A two-dimensional donor with Rashba and Dresselhaus couplings, in a Zeeman field

In effective atomic units, H = ½p² + 1.5σ_xp_y − ½σ_yp_x − 0.25σ_z − 1/r, with Pauli matrices σ. The Rashba and Dresselhaus constants are 1 and 0.5, with x along [110]. Enclose E, the second level with J_z = L_z + σ_z/2 ≡ 1/2 mod 2, in the 2D continuum.

Bounds, including intermediate ones, are rounded outwards (lower ones down, upper ones up). Gaps and percentages come from the printed numbers.

Without the attraction, H₀ has the lowest band ½p² − √((1.5p_y)² + (½p_x)² + 0.25²). At its minimum the spin makes an angle with the field whose cosine is 1/9, and the energy is E₀ = −1.5²/2 − 0.25²/4.5 = −41/36.

Giving 0.15p² to the attraction puts its second level in this sector, n = 3/2, at −(2/9)/0.3. Then the band of H₀ − 0.15p² starts at −1.5²/1.4 − 0.7·0.25²/4.5 ≥ −1.6169. Together, E ≥ −2.3577.

To prove E ≥ ε, show that H − ε has at most one negative eigenvalue. For a share t of the kinetic energy, write H − ε = [t(p² + λ²)/2 − 1/r] + W. The bracket is diagonal in the Sturmians, which are Coulomb functions with the common exponent λ and ⟨1/r⟩ = 1. Its entries are tλn − 1, with n = radial nodes + |m| + ½, so only the first few are negative. If W ≥ 0, then W ≥ WP(PWP)⁻¹PW for any projector P (Aronszajn), and with P on a few Sturmians that leaves a finite matrix.

Now P takes all Sturmians with n ≤ N. The upper bound is Rayleigh–Ritz's in the same shells, with its own λ, and both are checked in interval arithmetic.
N | functions | λ | t | lower | upper | gap/binding | seconds, given λ
3/2 | 4 | 1.8 | 0.26 | −1.96 | −0.47 | 5.5 | 0.01
5/2 | 9 | 1.8 | 0.2 | −1.75 | −0.97 | 2.9 | 0.01
9/2 | 25 | 1.8 | 0.134 | −1.54 | −1.29 | 0.92 | 0.01
13/2 | 49 | 1.8 | 0.11 | −1.455 | −1.377 | 0.29 | 0.02
19/2 | 100 | 1.8 | 0.097 | −1.4172 | −1.4061 | 0.041 | 0.02
27/2 | 196 | 1.8 | 0.095 | −1.41161 | −1.41103 | 0.0021 | 0.05
39/2 | 400 | 1.8 | 0.095 | −1.4113222 | −1.4113178 | 1.6e-5 | 0.2
49/2 | 625 | 1.8 | 0.095 | −1.411320171 | −1.411320108 | 2.3e-7 | 0.6
The binding energy obeys 0.272431219 ≤ E₀ − E ≤ 0.272431283, and relative gaps use its lower end. The earlier lower bound falls short of the best upper one by 347% (shared kinetic energy).

Keeping only the lowest angular momenta, at N = 27/2 and the same λ, with t searched afresh:
max abs(m) | its weight in ψ at N = 49/2 (uncertified) | lower | upper
0 | 0.0956 | −2.5 | −0.47
1 | 0.1777 | −1.92 | −1.03
2 | 0.2462 | −1.75 | −1.23
3 | 0.1640 | −1.62 | −1.317
4 | 0.1563 | −1.53 | −1.353

The best Ritz function's moments (uncertified) are ⟨1/r⟩ ≈ 0.560, ⟨r⟩ ≈ 2.56, ⟨σ_xp_y⟩ ≈ −1.41, ⟨σ_yp_x⟩ ≈ 0.145 and ⟨σ_z⟩ ≈ 0.138.

Other levels, bounded the same way:
sector | level | lower | upper | level − E ≥ | ≤
J_z ≡ −1/2 mod 2 | 1 | −3.07504 | −3.07503 | −1.66372 | −1.66370
J_z ≡ 1/2 mod 2 | 1 | −3.32838 | −3.32837 | −1.91706 | −1.91704

Varying a factor on the coupling:
factor | E₀ | binding at least | at most
0.3 | −0.25 | 0.26800 | 0.26801
0.7 | −0.5796 | 0.27935 | 0.27936
1 | −41/36 | 0.27243 | 0.27244
1.4 | −2.212 | 0.26097 | 0.26157
So the binding energy isn't monotonic in it.